Rydberg blockade on a 7-site patch of the honeycomb lattice, at detuning Δ = 1.5

7 atoms sit on a triangular grid of spacing 1 (dots are empty):
   .   1   2
 3   4   .
   .   5   6
 .   7   .
A radius of 1.3 blockades 6 pairs: 1–2, 1–4, 3–4, 4–5, 5–6, 5–7. No such pair may be doubly excited. In units of half the Rabi frequency, H = −Σ σˣᵢ − Δk on the allowed configurations, where k counts excited atoms and Δ = 1.5. Bound the lowest energy E₀.

Bounds, including those on Hψ/ψ, ⟨k⟩ and the cliques' levels, are rounded outwards (lower ones down, upper ones up). Widths come from the printed bounds.

Keeping the blockade only inside the cliques {1,2}, {3,4}, {5,6}, {7} enlarges the space, which can only lower the energy. Each clique is then a superatom whose drive grows as √size, with lowest level −(1.5 + √(2.25 + 4×2))/2 > −2.351 and −(1.5 + √(2.25 + 4×1))/2 = −2, so E₀ ≥ −3×2.351 − 2 = −9.053.

Off-diagonal elements are ≤ 0, so E₀ ≥ min Hψ/ψ for any ψ > 0 (Barta). The N(k) configurations with k excitations leave at most F(k) atoms free to be excited. Take ψ = 1.18ᵏ. Then Hψ/ψ (last column) is lowest for an excited set that leaves the most free:
k | N | such a set | its free atoms | F | −k/1.18 − 1.5k − 1.18F ≥
0 | 1 | {} | {1…7} | 7 | −8.26
1 | 7 | {2} | {3…7} | 5 | −8.25
2 | 15 | {6,7} | {1,2,3,4} | 4 | −9.42
3 | 12 | {2,6,7} | {3,4} | 2 | −9.41
4 | 3 | {1,3,6,7} | {} | 0 | −9.39
So this ψ gives E₀ ≥ −9.42. From above, ψ = 1.6ᵏ weights the rows by N×2.56ᵏ ≈ 1, 17.9, 98.3, 201, 129. The unrounded weights give ⟨k⟩ ≥ 2.981, so E₀ ≤ −(1.5 + 2/1.6)⟨k⟩ ≤ −8.19.

Now let ψ be any function of k. Barta gives E₀ ≥ −9.34 if every ratio r(k) = ψ(k+1)/ψ(k) has F(k)r(k) ≤ 9.34 − 1.5k − k/r(k−1). Rounding each down:
  r(0) = 9.34/7 → 1.334
  r(1) = (9.34 − 1.5 − 1/1.334)/5 → 1.418
  r(2) = (9.34 − 3 − 2/1.418)/4 → 1.232
  r(3) = (9.34 − 4.5 − 3/1.232)/2 → 1.202
and finally 9.34 − 6 − 4/1.202 ≈ 0.012 ≥ 0. This is a tridiagonal eigenproblem with squared off-diagonals (k+1)F(k) = 7, 10, 12, 8. Rayleigh's upper bound replaces F(k) by its mean (k+1)N(k+1)/N(k), giving 7, 2²×15/7 ≈ 8.57, 3²×12/15 ≈ 7.20, 4²×3/12 ≈ 4.00.

Or each excited atom brings its own factor:
atoms | neighbours | factor | true occupation ≈
2 | 2: {1} | 1.18 | 0.54
3 | 3: {4} | 1.18 | 0.55
6, 7 | 6: {5} | 1.85 | 0.79
1 | 1: {2,4} | 1.18 | 0.20
4 | 4: {1,3,5} | 1.18 | 0.19
5 | 5: {4,6,7} | 0.39 | 0.01
Of the 38 configurations, none is worse than the first of these three:
  none excited, all free: −4×1.18 − 0.39 − 2×1.85 ≥ −8.810
  {6,7} excited, {1,2,3,4} free: −3 − 2/1.85 − 4×1.18 ≥ −8.802
  {3} excited, {1,2,5,6,7} free: −1.5 − 1/1.18 − 2×1.18 − 0.39 − 2×1.85 ≥ −8.798
So E₀ ≥ −8.810, against −9.42 with one factor.

Barta's and Rayleigh's bounds, each optimized separately, with parameters counted after symmetry and widths relative to the 2.5406 that driving provably gains below −6:
  ψ(k), from the two tridiagonal eigenvalues (4 parameters): [−9.3355, −8.2187], 44%
  a factor per excited atom (6 parameters): [−8.7841, −8.5233], 10%
  × a function of k (9 parameters): [−8.7567, −8.5240], 9.2%
  × a factor per free atom (12 parameters): [−8.5861, −8.5394], 1.8%
  × pair factors at distance 2 in the blockade graph (17 parameters): [−8.5810, −8.5395], 1.6%
  eigenvector (all 38 configurations): [−8.5407, −8.5406]

Eigenvectors also give E₀ ≥ −7.7938 at Δ = 1.25 and −9.3224 at 1.75. By concavity in Δ, the ground state's ⟨k⟩ lies between 4(8.5406 − 7.7938) = 2.9872 and 4(9.3224 − 8.5406) = 3.1272.